Lowest subband of a rectangular wire with 200 meV barriers

In this cross-section the outer rectangles reach to infinity. The inner column is 3 nm wide, and the inner row is 8 nm high.

 1   2   3
 4  [5]  6
 7   8   9

Brackets mark the well material, with V = 0 and effective mass m = 0.1. Elsewhere V = 200 meV and m = 0.1. Bound the lowest level E of −∇·c∇ + V in the plane, where c = (38.1/m) meV·nm². Then bound the probabilities of some well-occupied rectangles.

Bounds, including those on probabilities, are rounded outwards (lower ones down, upper ones up). Gaps and the probabilities' ranges come from the printed bounds.

In meV and nm, c = 381.0 throughout. Motion along any one column or row costs at least that line's one-dimensional lowest level ε.

line | well widths | ε ≥
column 1, 4, 7 | no well | 200
column 2, 5, 8 | 8 nm | 32
column 3, 6, 9 | no well | 200
row 1, 2, 3 | no well | 200
row 4, 5, 6 | 3 nm | 101.9
row 7, 8, 9 | no well | 200

With ε as the potential along the other axis, and c throughout, the adiabatic bound is E ≥ 124.0 by columns and 127.4 by rows. Hard walls around a 3×8 nm rectangle give E ≤ 381.0×73π²/576 ≤ 476.6, too high to show binding.

Hersch's method gives each shared border its own number p, and adds p∫ψ² over that border to the energy on one side and −p∫ψ² on the other, which changes nothing in total. Each rectangle then separates into intervals with these Robin coefficients at their ends (c∂ψ/∂n + pψ = 0), and E is at least the lowest rectangle's level. The table gives each interval's two coefficients and its ground state, with rounded constants and coordinates measured within the rectangle, and adds up the exact levels, each rounded down.

rectangle | x ends: ground state | y ends: ground state | level ≥
1 | (open, −94): exp(0.247x) | (−134, open): exp(−0.352y) | 200 − 23.2 − 47.2 = 129.6
2 | (94, 94): cos(0.382x − 0.57) | (−218, open): exp(−0.572y) | 200 + 55.6 − 124.8 = 130.8
3 | (−94, open): exp(−0.247x) | (−134, open): exp(−0.352y) | 200 − 23.2 − 47.2 = 129.6
4 | (open, −188): exp(0.493x) | (134, 134): cos(0.242y − 0.97) | 200 − 92.8 + 22.3 = 129.5
5 | (188, 188): cos(0.512x − 0.77) | (218, 218): sin(0.279y + 0.45) | 99.7 + 29.7 = 129.4
6 | (−188, open): exp(−0.493x) | (134, 134): cos(0.242y − 0.97) | 200 − 92.8 + 22.3 = 129.5
7 | (open, −94): exp(0.247x) | (open, −134): exp(0.352y) | 200 − 23.2 − 47.2 = 129.6
8 | (94, 94): cos(0.382x − 0.57) | (open, −218): exp(0.572y) | 200 + 55.6 − 124.8 = 130.8
9 | (−94, open): exp(−0.247x) | (open, −134): exp(0.352y) | 200 − 23.2 − 47.2 = 129.6

Hence E ≥ 129.4, set by rectangle 5. Subdividing tightens this. Each row below uses the optimal p on its grid for the lower bound, and Rayleigh–Ritz with piecewise biquadratic functions for the upper one. Those end in exponential tails.

parts per inner side | per open side | numbers p | lower | upper | gap/upper | time
1 | 1 | 12 | 129.5 | 131.2 | 1.3% | 6 ms
2 | 2 | 60 | 129.78 | 130.16 | 0.29% | 9 ms
4 | 4 | 264 | 129.91 | 130.02 | 0.085% | 20 ms
8 | 8 | 1104 | 129.962 | 129.989 | 0.021% | 80 ms
16 | 17 | 4900 | 129.9782 | 129.9841 | 0.0045% | 0.4 s

Against 129.9841, the adiabatic 127.4 is 2.0% too low, Hersch's 129.4 is 0.45% too low, and the hard-wall value is 3.67 times as high.

Add a potential ±v where the ground state has probability P. As a trial state it gives E(±v) ≤ E ± vP, so with E ≤ 129.9841, Hersch's lower bounds on E(+v) and E(−v) confine P.

place | v | E(+v) ≥ | E(−v) ≥ | proved range of P | best trial state
5 | 5 | 133.1790 | 126.7094 | 63.8% to 65.5% | 64.7%
4 | 5 | 130.6444 | 129.2569 | 13.2% to 14.6% | 13.9%
the barrier | 5 | 131.7094 | 128.1790 | 34.5% to 36.2% | 35.3%